Temple–Kato bounds from the top down for a linear rotor in an axial field

(a) A linear rotor has H = L² + V with V = (1/2) cos θ − 4 cos³θ, in units of its rotational constant. E₀ < E₁ < … are its levels with L_z = 2. Starting from a crude lower bound on E₂, enclose E₁ and then E₀.
(b) As in (a), with V = cos θ − 4 cos³θ.
(c) As in (a), with V = 2 cos θ − 4 cos³θ.

Bounds are rounded outwards (lower ones down, upper ones up), and energy variances are rounded up. Gaps and percentages come from the rounded numbers as printed.

(a) Writing ψ = f(θ) sin²θ e^(2iϕ) turns H into −∇² + V on f, where ∇²f = f″ + 5f′ cot θ, with weight sin⁵θ, and V gains the constant 6. With c = cos θ ∈ [−1, 1] and the constant 6 included, V = −4c³ + c/2 + 6.

Without V, level n is n(n + 5). Since
  V − 5/2 = −4c³ + c/2 + 7/2 = (1 − c)[4(c + 1/2)² + 5/2] ≥ 0
min–max gives E₂ ≥ 14 + 5/2 = 33/2.

Write η for a state's mean energy and σ² for its variance. For χ = −1/20 + c + c²/4, (H − 12)χ = −c⁵ − 4c⁴ + 13c³/40 + 5c²/2 − c/40 − 1/5. Averaging over the normalized measure, ⟨cⁿ⁺²⟩/⟨cⁿ⟩ = (n + 1)/(n + 7) and odd moments vanish, so ⟨c²⟩ = 1/7, ⟨c⁴⟩ = 1/21, ⟨c⁶⟩ = 5/231, ⟨c⁸⟩ = 5/429 and ⟨c¹⁰⟩ = 1/143. Then
  ‖χ‖² = ⟨c⁴/16 + c³/2 + 39c²/40 − c/10 + 1/400⟩ = 1/336 + 39/280 + 1/400 = 76/525
  (χ, (H − 12)χ) = ⟨−c⁷/4 − 2c⁶ − 619c⁵/160 + 23c⁴/20 + 991c³/400 − c²/5 − 159c/800 + 1/100⟩ = −10/231 + 23/420 − 1/35 + 1/100 = −41/5775
  ‖(H − 12)χ‖² = ⟨c¹⁰ + 8c⁹ + 307c⁸/20 − 38c⁷/5 − 31751c⁶/1600 + 89c⁵/40 + 6267c⁴/800 − 51c³/200 − 1599c²/1600 + c/100 + 1/25⟩ = 1/143 + 307/1716 − 31751/73920 + 2089/5600 − 1599/11200 + 1/25 = 1333/50050
so η₁ = 12 + (−41/5775)/(76/525) = 9991/836 and σ₁² = (1333/50050)/(76/525) − (41/836)² < 0.182. As (H − E₁)(H − 33/2) ≥ 0, E₁ ≥ 9991/836 − 0.182/(33/2 − 9991/836) > 11.9109.

Now E₁ ≥ 47/4 serves in Temple's inequality for the lowest level. For f = 1 + c/4, (H − 6)f = −c⁴ − 4c³ + c²/8 + 2c. With the same moments,
  ‖f‖² = ⟨c²/16 + c/2 + 1⟩ = 1/112 + 1 = 113/112
  (f, (H − 6)f) = ⟨−c⁵/4 − 2c⁴ − 127c³/32 + 5c²/8 + 2c⟩ = −2/21 + 5/56 = −1/168
  ‖(H − 6)f‖² = ⟨c⁸ + 8c⁷ + 63c⁶/4 − 5c⁵ − 1023c⁴/64 + c³/2 + 4c²⟩ = 5/429 + 15/44 − 341/448 + 4/7 = 2845/17472
so η = 6 + (−1/168)/(113/112) = 2032/339 and σ² = (2845/17472)/(113/112) − (2/339)² < 0.162. Thus E₀ ≥ 2032/339 − 0.162/(47/4 − 2032/339) > 5.9659.

Since E₀ ≤ 2032/339, also (H − 2032/339)(H − E₁) ≥ 0, and χ gives Kato's E₁ ≤ 9991/836 + 0.182/(9991/836 − 2032/339) < 11.9816.

So 5.9659 ≤ E₀ ≤ 5.9942, a gap of 0.30% of the height above the bottom of the well (9.48). Numerically (uncertified) E₀ ≈ 5.97947. On the same scale the lower bound misses it by 0.14%, and the upper by 0.16%. The interval 11.9109 ≤ E₁ ≤ 11.9816, around the numerical 11.94456, is 1.2% of the numerical spacing.

(b) With c = cos θ ∈ [−1, 1] and the constant 6 included, V = −4c³ + c + 6.

Without V, level n is n(n + 5). Since
  V − 3 = −4c³ + c + 3 = (1 − c)[4(c + 1/2)² + 2] ≥ 0
min–max gives E₂ ≥ 14 + 3 = 17.

For χ = −1/40 + c + c²/8, (H − 12)χ = −c⁵/2 − 4c⁴ + 9c³/40 + 2c² − c/40 − 1/10. Averaging over the normalized measure, ⟨cⁿ⁺²⟩/⟨cⁿ⟩ = (n + 1)/(n + 7) and odd moments vanish, so ⟨c²⟩ = 1/7, ⟨c⁴⟩ = 1/21, ⟨c⁶⟩ = 5/231, ⟨c⁸⟩ = 5/429 and ⟨c¹⁰⟩ = 1/143. Then
  ‖χ‖² = ⟨c⁴/64 + c³/4 + 159c²/160 − c/20 + 1/1600⟩ = 1/1344 + 159/1120 + 1/1600 = 43/300
  (χ, (H − 12)χ) = ⟨−c⁷/16 − c⁶ − 1267c⁵/320 + 23c⁴/40 + 1593c³/800 − 7c²/80 − 159c/1600 + 1/400⟩ = −5/231 + 23/840 − 1/80 + 1/400 = −197/46200
  ‖(H − 12)χ‖² = ⟨c¹⁰/4 + 4c⁹ + 631c⁸/40 − 19c⁷/5 − 25479c⁶/1600 + 6c⁵/5 + 3831c⁴/800 − 29c³/200 − 639c²/1600 + c/200 + 1/100⟩ = 1/572 + 631/3432 − 8493/24640 + 1277/5600 − 639/11200 + 1/100 = 23/1050
so η₁ = 12 + (−197/46200)/(43/300) = 79267/6622 and σ₁² = (23/1050)/(43/300) − (197/6622)² < 0.152. As (H − E₁)(H − 17) ≥ 0, E₁ ≥ 79267/6622 − 0.152/(17 − 79267/6622) > 11.9400.

Now E₁ ≥ 47/4 serves in Temple's inequality for the lowest level. For f = 1, (H − 6)f = c − 4c³. With the same moments,
  (f, (H − 6)f) = ⟨−4c³ + c⟩ = 0
  ‖(H − 6)f‖² = ⟨16c⁶ − 8c⁴ + c²⟩ = 80/231 − 8/21 + 1/7 = 25/231
so η = 6 and σ² = 25/231. Thus E₀ ≥ 6 − (25/231)/(47/4 − 6) = 31778/5313 > 5.9811.

Since E₀ ≤ 6, also (H − 6)(H − E₁) ≥ 0, and χ gives Kato's E₁ ≤ 79267/6622 + 0.152/(79267/6622 − 6) < 11.9958.

So 5.9811 ≤ E₀ ≤ 6.0000, a gap of 0.21% of the height above the bottom of the well (8.99). Numerically (uncertified) E₀ ≈ 5.99347. On the same scale the lower bound misses it by 0.14%, and the upper by 0.073%. The interval 11.9400 ≤ E₁ ≤ 11.9958, around the numerical 11.96458, is 0.93% of the numerical spacing.

(c) With c = cos θ ∈ [−1, 1] and the constant 6 included, V = −4c³ + 2c + 6.

Without V, level n is n(n + 5). Since
  V − 4 = −4c³ + 2c + 2 = (1 − c)[4(c + 1/2)² + 1] ≥ 0
min–max gives E₂ ≥ 14 + 4 = 18.

For χ = c, (H − 12)χ = 2c² − 4c⁴. Averaging over the normalized measure, ⟨cⁿ⁺²⟩/⟨cⁿ⟩ = (n + 1)/(n + 7) and odd moments vanish, so ⟨c²⟩ = 1/7, ⟨c⁴⟩ = 1/21, ⟨c⁶⟩ = 5/231 and ⟨c⁸⟩ = 5/429. Then
  ‖χ‖² = ⟨c²⟩ = 1/7
  (χ, (H − 12)χ) = ⟨−4c⁵ + 2c³⟩ = 0
  ‖(H − 12)χ‖² = ⟨16c⁸ − 16c⁶ + 4c⁴⟩ = 80/429 − 80/231 + 4/21 = 92/3003
so η₁ = 12 and σ₁² = (92/3003)/(1/7) = 92/429. As (H − E₁)(H − 18) ≥ 0, E₁ ≥ 12 − (92/429)/(18 − 12) = 15398/1287 > 11.9642.

Now E₁ ≥ 47/4 serves in Temple's inequality for the lowest level. For f = 1, (H − 6)f = 2c − 4c³. With the same moments,
  (f, (H − 6)f) = ⟨−4c³ + 2c⟩ = 0
  ‖(H − 6)f‖² = ⟨16c⁶ − 16c⁴ + 4c²⟩ = 80/231 − 16/21 + 4/7 = 12/77
so η = 6 and σ² = 12/77. Thus E₀ ≥ 6 − (12/77)/(47/4 − 6) = 10578/1771 > 5.9728.

Since E₀ ≤ 6, also (H − 6)(H − E₁) ≥ 0, and χ gives Kato's E₁ ≤ 12 + (92/429)/(12 − 6) = 15490/1287 < 12.0358.

So 5.9728 ≤ E₀ ≤ 6.0000, a gap of 0.34% of the height above the bottom of the well (7.99). Numerically (uncertified) E₀ ≈ 5.98559. On the same scale the lower bound misses it by 0.16%, and the upper by 0.18%. The interval 11.9642 ≤ E₁ ≤ 12.0358, around the numerical 12.00494, is 1.2% of the numerical spacing. Note that η₁ ≈ 12.00000 lies below E₁, so it is no upper bound.